Sums of squares for the XZ chain with second-neighbour bonds

Each site n ∈ ℤ has a spin ½, with Pauli matrices Xₙ, Yₙ, Zₙ, and

H = Σₙ [−XₙXₙ₊₁ − 0.5 ZₙZₙ₊₁ + 0.5 (XₙXₙ₊₂ + ZₙZₙ₊₂)].

Bound the ground-state energy per site, e, by writing H as a constant plus squares.

Bounds are rounded outwards (lower ones down, upper ones up). Gaps come from the printed numbers.

Term by term, e ≥ −2.5. Anticommuting terms do better: (−X₁X₂ − 0.5Z₂Z₃)² = 1.25 and (0.5X₁X₃ + 0.5Z₃Z₅)² = 0.5, so e ≥ −√1.25 − √0.5 ≥ −1.826.

A square A†A has a nonnegative mean, and a Pauli string's lies in [−1, 1]. Write ≃ for equality once summed over translates.
A = 8 − 6X₂X₃ − 3Z₃Z₄ + 5X₁X₃ + 5Z₃Z₅ has A†A = 159 − 60X₁X₂ − 96X₂X₃ − 48Z₃Z₄ − 30Z₄Z₅ + 80X₁X₃ + 80Z₃Z₅ ≃ 159 − 156X₁X₂ − 78Z₁Z₂ + 80X₁X₃ + 80Z₁Z₃.
The summand of H is then ≃ 0.00625 A†A − 0.99375 − 0.025 X₁X₂ − 0.0125 Z₁Z₂, so e ≥ −0.99375 − 0.025 − 0.0125 = −1.03125.

A better choice:
B = 4 − 2X₂X₃ + 2X₁X₃ + 3Z₃Z₅ has B†B = 33 − 8X₁X₂ − 16X₂X₃ + 16X₁X₃ + 24Z₃Z₅ ≃ 33 − 24X₁X₂ + 16X₁X₃ + 24Z₁Z₃.
C = 8 − 7X₁X₂ − 7X₂X₃ + 6X₁X₃ + 2Z₁Z₃ has C†C = 202 − 196X₁X₂ − 196X₂X₃ + 194X₁X₃ − 24Y₁Y₃ + 32Z₁Z₃ ≃ 202 − 392X₁X₂ + 194X₁X₃ − 24Y₁Y₃ + 32Z₁Z₃.
D = 3 − 3Z₁Z₂ − 3Z₂Z₃ − X₁X₃ + 4Z₁Z₃ has D†D = 44 − 42Z₁Z₂ − 42Z₂Z₃ − 6X₁X₃ + 8Y₁Y₃ + 42Z₁Z₃ ≃ 44 − 84Z₁Z₂ − 6X₁X₃ + 8Y₁Y₃ + 42Z₁Z₃.
The summand of H is then ≃ 0.0076 B†B + 0.00208 C†C + 0.006 D†D − 0.93496 − 0.00224 X₁X₂ + 0.004 Z₁Z₂ + 0.01088 X₁X₃ + 0.00192 Y₁Y₃ − 0.00096 Z₁Z₃, so e ≥ −0.95496, after subtracting the sizes of the leftover strings.

A better choice:
E = 12 − 5X₂X₃ + 3Y₂Y₃ − 5X₃X₄ + 7Y₁Y₃ + 8Z₃Z₅ has E†E = 316 + 42Y₁Y₂ − 120X₂X₃ + 72Y₂Y₃ + 30Z₂Z₃ − 120X₃X₄ + 168Y₁Y₃ + 50X₂X₄ + 192Z₃Z₅ ≃ 316 − 240X₁X₂ + 114Y₁Y₂ + 30Z₁Z₂ + 50X₁X₃ + 168Y₁Y₃ + 192Z₁Z₃.
F = 4 − X₂X₃ + Y₂Y₃ + 2X₁X₃ + 2Y₁Y₃ − Z₁Z₃ + 3Z₃Z₅ has F†F = 36 − 4X₁X₂ + 4Y₁Y₂ − 8X₂X₃ + 8Y₂Y₃ + 2Z₂Z₃ + 20X₁X₃ + 20Y₁Y₃ − 16Z₁Z₃ + 24Z₃Z₅ − 6Z₁Z₅ ≃ 36 − 12X₁X₂ + 12Y₁Y₂ + 2Z₁Z₂ + 20X₁X₃ + 20Y₁Y₃ + 8Z₁Z₃ − 6Z₁Z₅.
G = 12 − 7X₁X₂ − 5Z₁Z₂ − 7X₂X₃ − 5Z₂Z₃ + 8X₁X₃ − 2Y₁Y₃ + 6Z₁Z₃ has G†G = 396 − 280X₁X₂ − 70Y₁Y₂ − 180Z₁Z₂ − 280X₂X₃ − 70Y₂Y₃ − 180Z₂Z₃ + 314X₁X₃ − 144Y₁Y₃ + 226Z₁Z₃ ≃ 396 − 560X₁X₂ − 140Y₁Y₂ − 360Z₁Z₂ + 314X₁X₃ − 144Y₁Y₃ + 226Z₁Z₃.
J = 6X₁X₂ − 6Z₁Z₂ + 6X₂X₃ − 6Z₂Z₃ − 5X₁X₃ + 5Z₁Z₃ has J†J = 194 − 60X₁X₂ + 72Y₁Y₂ − 60Z₁Z₂ − 60X₂X₃ + 72Y₂Y₃ − 60Z₂Z₃ + 72X₁X₃ + 50Y₁Y₃ + 72Z₁Z₃ ≃ 194 − 120X₁X₂ + 144Y₁Y₂ − 120Z₁Z₂ + 72X₁X₃ + 50Y₁Y₃ + 72Z₁Z₃.
The summand of H is then ≃ 0.00086 E†E + 0.0007 F†F + 0.00129 G†G + 0.00052 J†J − 0.90868 − 0.0004 X₁X₂ − 0.00072 Y₁Y₂ − 0.0004 Z₁Z₂ + 0.0005 X₁X₃ + 0.00128 Y₁Y₃ + 0.0003 Z₁Z₃ + 0.0042 Z₁Z₅, so e ≥ −0.91648, after subtracting the sizes of the leftover strings.

Matrix-product states of bond dimension χ give e ≤ −0.781 (χ = 2), −0.791 (χ = 4) and −0.800 (χ = 8 to 32). From its unrounded means, the best has ⟨E†E⟩ = 83, ⟨F†F⟩ = 17, ⟨G†G⟩ = 14 and ⟨J†J⟩ = 15. With their weights these contribute 0.071 + 0.012 + 0.018 + 0.008 = 0.109 to its excess of about 0.116 over −0.91648, and the leftover strings the rest. The best product state found has −0.646, which puts the correlation energy at about 0.154. Gaps to −0.800 below are fractions of that.

A semidefinite program finds the best squares built from all strings, of limited length, in a window of sites, with leftover terms of H bounded by their size:

most factors | most sites spanned | window | strings | e ≥ | gap | time
1 | 1 | 4 | 13 | −1.313 | 333% | 0.02 s
1 | 1 | 12 | 37 | −1.313 | 333% | 0.02 s
2 | 2 | 4 | 40 | −1.098 | 194% | 0.03 s
2 | 2 | 10 | 112 | −1.052 | 164% | 0.08 s
2 | 3 | 6 | 100 | −0.875 | 49% | 0.07 s
3 | 3 | 4 | 112 | −1.00001 | 130% | 0.05 s
3 | 3 | 6 | 208 | −0.842 | 27% | 0.2 s
2 | 3 | 10 | 184 | −0.862 | 40% | 0.3 s
3 | 3 | 8 | 304 | −0.829 | 19% | 0.9 s
3 | 3 | 12 | 496 | −0.826 | 17% | 6 s
3 | 4 | 6 | 397 | −0.837 | 24% | 0.8 s
4 | 4 | 6 | 640 | −0.837 | 24% | 3 s

So −0.826 ≤ e ≤ −0.800. The lower bound comes from the row (3, 3, 12), by a separate certificate that is not printed.

uncertified mean | best row's optimum | trial state
XₙXₙ₊₁ | 0.300 | 0.373
ZₙZₙ₊₁ | 0.234 | 0.292
XₙXₙ₊₂ | −0.339 | −0.184
ZₙZₙ₊₂ | −0.477 | −0.379
YₙYₙ₊₁ | −0.264 | −0.342
YₙYₙ₊₂ | −0.314 | −0.190
ZₙZₙ₊₄ | 0.169 | 0.146